A particle in a floor plan of nine rectangles

· A B · ·
C D E F G
· H I · ·

The columns are 2, 3, 1, 4 and 2 wide, and the rows, from the top, 1, 1 and 2 high. Bound the lowest eigenvalue λ of the continuum −∇² in the lettered region, with ψ = 0 on its walls. Where is the coarse lower bound's slack?

Bounds are rounded outwards (lower ones down, upper ones up). Gaps come from the printed bounds.

Enlarging the region lowers λ, so the enclosing 12×4 box gives λ ≥ π²(1/144 + 1/16) ≥ 0.6853. Rounding it into a disc of the same area 24 also lowers it (Faber–Krahn), so λ ≥ 2.4048²π/24 ≥ 0.7570. Along a wall-to-wall chord of length ℓ, the kinetic energy is at least π²/ℓ² per unit probability. Summed over the axis-parallel chords through a point, 1/ℓ² is 1/144 + 1/16 = 5/72 in D and E; 1/16 + 1/16 = 1/8 in A, B, H and I; 1/144 + 1 = 145/144 in C, F and G. So λ ≥ 5π²/72 ≥ 0.6853.

The inscribed 4×4 rectangle ABDEHI gives λ ≤ π²/8 ≤ 1.234. A better trial state mixes the normalized ground states of two rectangles, each extended by zero: u₁ on ABDEHI (4×4, level 1.234) and u₂ on CDEFG (12×1, level 9.939). Where they overlap, (∫uᵢuⱼ, ∫∇uᵢ·∇uⱼ) is (0.359, 0.247) for u₁u₂. These are rounded to the safe side, and ψ = 50u₁ + u₂ has ∫ψ² ≥ 2536.9 and ∫|∇ψ|² ≤ 3119.639, so λ ≤ 1.230.

Hersch's method gives each shared edge its own number p, and adds p∫ψ² over that edge to the energy on one side and −p∫ψ² on the other, which changes nothing in total. Each rectangle then separates into intervals with these Robin coefficients at their ends (∞ at walls), and λ is at least the lowest rectangle's level. The table gives each interval's two coefficients and its ground state, with rounded constants and coordinates measured within the rectangle, and adds up the exact levels, each rounded down.

rectangle | x ends: ground state | y ends: ground state | level ≥
A | (∞, 0.68): sin(0.766x) | (−0.8, ∞): sin(0.759(1−y)) | 0.586 + 0.576 = 1.162
B | (−0.68, ∞): sin(0.949(1−x)) | (−0.91, ∞): sin(0.515(1−y)) | 0.900 + 0.265 = 1.165
C | (∞, −2.95): sinh(2.95x) | (∞, ∞): sin(πy) | −8.703 + 9.869 = 1.166
D | (2.95, 0.63): sin(0.693x + 0.23) | (0.05, 0.8): cos(0.828y − 0.060) | 0.479 + 0.686 = 1.165
E | (−0.63, 2.95): sin(0.508(1−x) + 0.17) | (0.19, 0.91): cos(0.957y − 0.20) | 0.258 + 0.914 = 1.172
F | (−2.95, 2.95): exp(−2.95x) | (∞, ∞): sin(πy) | −8.703 + 9.869 = 1.166
G | (−2.95, ∞): sinh(2.95(2−x)) | (∞, ∞): sin(πy) | −8.703 + 9.869 = 1.166
H | (∞, 0.73): sin(0.775x) | (∞, −0.05): sin(0.752y) | 0.601 + 0.565 = 1.166
I | (−0.73, ∞): sin(0.876(1−x)) | (∞, −0.19): sin(0.641y) | 0.767 + 0.411 = 1.178

Hence λ ≥ 1.162, set by A. Subdividing tightens this. Each row below uses the optimal p on its grid for the lower bound, and Rayleigh–Ritz with piecewise biquadratic functions for the upper one. Graded parts grow as 1:3:5:… from both ends.

parts per side | numbers p | functions | lower | upper | gap/upper | time
1 | 10 | 21 | 1.167 | 1.213 | 3.8% | 8 ms
2 equal | 56 | 113 | 1.172 | 1.199 | 2.3% | 20 ms
4 equal | 256 | 513 | 1.180 | 1.194 | 1.2% | 40 ms
8 equal | 1088 | 2177 | 1.1852 | 1.1917 | 0.55% | 0.1 s
8 graded | 1088 | 2177 | 1.1883 | 1.1909 | 0.22% | 0.2 s
16 graded | 4480 | 8961 | 1.18996 | 1.19070 | 0.062% | 0.5 s

The certificate's 1.162 closes 93% of the gap between Faber–Krahn's 0.7570 and the upper bound 1.19070.

With undivided rectangles, the best p makes all 9 levels equal, and their Lagrange multipliers act as probabilities. On the best trial state the 9 inequalities have a total slack of 1.19070 − 1.167 ≈ 0.024. The shares, uncertified, are:

rectangle | multiplier | trial probability | slack
H | 43.0% | 43.7% | 5.1%
D | 37.8% | 37.7% | 46.8%
A | 8.5% | 8.4% | 3.4%
I | 4.6% | 4.6% | 3.4%
E | 4.8% | 4.5% | 33.3%
B | 1.0% | 0.9% | 1.9%
C | 0.2% | 0.1% | 3.0%
F | 0.1% | 0.1% | 3.1%
G | <0.1% | <0.1% | <0.1%